Two protons and three neutrons in the 0f7/2 shell with a Gaussian force: bounds on the lowest I = 9/2, T = 1/2 level

Two protons and three neutrons occupy one j = 7/2 orbit, a finite basis of 16 states, as in the simplest model of ⁴⁵Ti on a ⁴⁰Ca core. In MeV,
H = −2 n₀ − 1.28 n₁ − 0.73 n₂ − 0.59 n₃ − 0.39 n₄ − 0.52 n₅ − 0.25 n₆ − 0.99 n₇,
where n_J counts the pairs of angular momentum J = 0, …, 7 (isospin 1 for even J, 0 for odd). The pair energies come, scaled and rounded, from an attraction ∝ exp(−r²/μ²) that is the same in all partial waves, with μ = 0.5 in units of the oscillator length. Bound E, the lowest of the ten levels with total spin I = 9/2 and isospin T = 1/2.

Bounds are rounded outwards (lower ones down, upper ones up), and the certificate's collected terms down. Gaps and percentages come from the printed numbers.

⟨H⟩ depends only on the mean n_J ≥ 0, so minimizing it under any conditions that every state obeys bounds E from below. There are 5·4/2 = 10 pairs, so E ≥ 10·(−2) = −20. Written as a sum over pairs, T² fixes Y = n₀ + n₂ + n₄ + n₆ at T(T + 1)/2 + 3·5·3/8 = 6. Likewise I² fixes X = 2 n₁ + 6 n₂ + 12 n₃ + 20 n₄ + 30 n₅ + 42 n₆ + 56 n₇ at I(I + 1) + 5·3·j(j + 1) = 99/4 + 945/4 = 261. These sum rules give −14.42, at n₀ = 215/42, n₆ = 37/42 and n₇ = 4.

The square of the rank-k multipole operator (k = 2, …, 7) can't be negative. Recoupled into pairs, it is G_k = 5 + 2 Σ R_k(J) n_J ≥ 0, with R_k(J) = −8(−1)^J{7/2 7/2 J; 7/2 7/2 k} (a 6j symbol). The isovector one (k ≥ 1) is G′_k = 15 + 2 (Σ_(J even) − 3 Σ_(J odd)) R_k(J) n_J ≥ 0. The SO(5) quasi-spin Casimir gives n₀ = [(5 − v)(17 − v)/4 + t(t + 1) − 3/4]/8 at seniority v and reduced isospin t. State counting allows (v, t) = (3, 3/2), (3, 1/2) and (5, 1/2), with n₀ = 5/4, 7/8 and 0, so n₀ ≤ 5/4.

Of these 14 inequalities the minimum violates six. Each step imposes the violated one that raises the bound most. Only the closest runners-up are named, and bounds come from the unrounded minima.
1. Imposing n₀ ≤ 5/4 gives E ≥ −9.82, at n₀ = 5/4, n₂ = 325/72, n₆ = 17/72 and n₇ = 4. In its place, G₇ (which was −5.2) would give −11.93, G₅ (which was −5.3) would give −12.48 and G′₁ (which was −13) would give −12.52.
2. G′₁ = 15 − (126 n₀ − 354 n₁ + 102 n₂ − 234 n₃ + 46 n₄ − 18 n₅ − 42 n₆ + 294 n₇)/63 is −13.3 there. Imposing G′₁ ≥ 0 gives E ≥ −9.40, at n₀ = 5/4, n₁ ≈ 0.971, n₂ ≈ 3.06, n₆ ≈ 1.69 and n₇ ≈ 3.03. In its place, G₇ (which was −1.7) would give −9.57.
Now all 14 hold. For a certificate, subtract the conditions with rounded multipliers, collect terms, and give all 10 pairs the lowest coefficient:
H ≥ H − 1.19 (5/4 − n₀) − 0.03135 G′₁ − 0.7316 (Y − 6) − 0.01134 (X − 261)
≥ 5.3915 − 1.4789 n₀ − 1.4789 n₁ − 1.4789 n₂ − 0.8426 n₃ − 1.3256 n₄ − 0.8692 n₅ − 1.4788 n₆ − 1.4788 n₇
≥ 5.3915 − 10·1.4789 ≥ −9.40.
Leaving out one group at a time, the linear program falls to −10.49 without seniority and to −9.57 without the G′_k, and can spare the even-rank G_k or the odd-rank G_k.

Trial states in this sector bound E from above. One of greatest G₂, with n_J ≈ 0.64, 0.61, 2.51, 0.74, 1.27, 0.16, 1.57, 2.49, gives E ≤ −7.76. The best I = 9/2, T = 1/2 vector in 86 determinants (30 ms), with n_J ≈ 0.97, 0.59, 1.73, 0.68, 1.84, 0.39, 1.46, 2.35, gives E ≤ −7.96. The best vector's excess of 1.44 MeV over −9.40 comes from the certificate's terms (multiplier times value in the unrounded state), led by 0.6363·0.678 for n₃ (30%), 1.19·0.279 for (5/4 − n₀) (23%), 0.1533·1.84 for n₄ (20%), 0.6097·0.387 for n₅ (16%) and 0.03135·4.86 for G′₁ (11%).

For O of the form a†a†a† (T1) or a†a†a (T2), the three-body terms of O†O + OO† ≥ 0 cancel, which leaves 37 matrix conditions on the n_J, of size ≤ 8. Step 2 violates eight, above all T2 at rank 1/2 and isospin 1/2. That one implies −91 n₀ − 79 n₁ + 12 n₂ + 140 n₃ + 136 n₄ + 3 n₅ − 62 n₆ + 58 n₇ ≥ 0, where step 2 has −83, and this cut alone gives −9.32. With all 37, a minimum (uncertified) has n_J ≈ 1.25, 1.07, 2.16, 0.18, 0.79, 0.06, 1.80, 2.69.
conditions | E ≥ | gap | time
sum rules | −14.42 | 303% | <1 ms
linear program | −9.40 | 68% | 2 ms
+ T1 | −9.40 | 68% | 20 ms
+ T2 | −9.01 | 49% | 70 ms
Gaps to the upper bound are shares of the 2.13 MeV of binding below −5.83, the mean energy of all T = 1/2 states. So −9.01 ≤ E ≤ −7.96 MeV, with the lower bound from the T2 row, whose own certificate isn't printed.

Nearby spins have these numbers of levels, two lower bounds and upper bound.
I | levels | linear program | + T1, T2 | E ≤
1/2 | 3 | −9.23 | −8.90 | −7.05
3/2 | 6 | −9.64 | −9.30 | −8.11
5/2 | 8 | −9.58 | −9.23 | −8.66
7/2 | 10 | −10.29 | −9.76 | −9.03
9/2 | 10 | −9.40 | −9.01 | −7.96
11/2 | 10 | −9.28 | −8.86 | −8.06
13/2 | 9 | −8.68 | −8.28 | −7.11
15/2 | 8 | −8.96 | −8.47 | −7.35
The lowest T = 1/2 level lies at or below −9.03. Run on all 14 possible spins, listed or not, the linear program leaves I ≤ 11/2 for it, the least bound among the rest being −8.96 at I = 15/2. Adding T1 and T2 leaves I = 3/2, 5/2 or 7/2, the least bound among the rest being −9.01 at I = 9/2.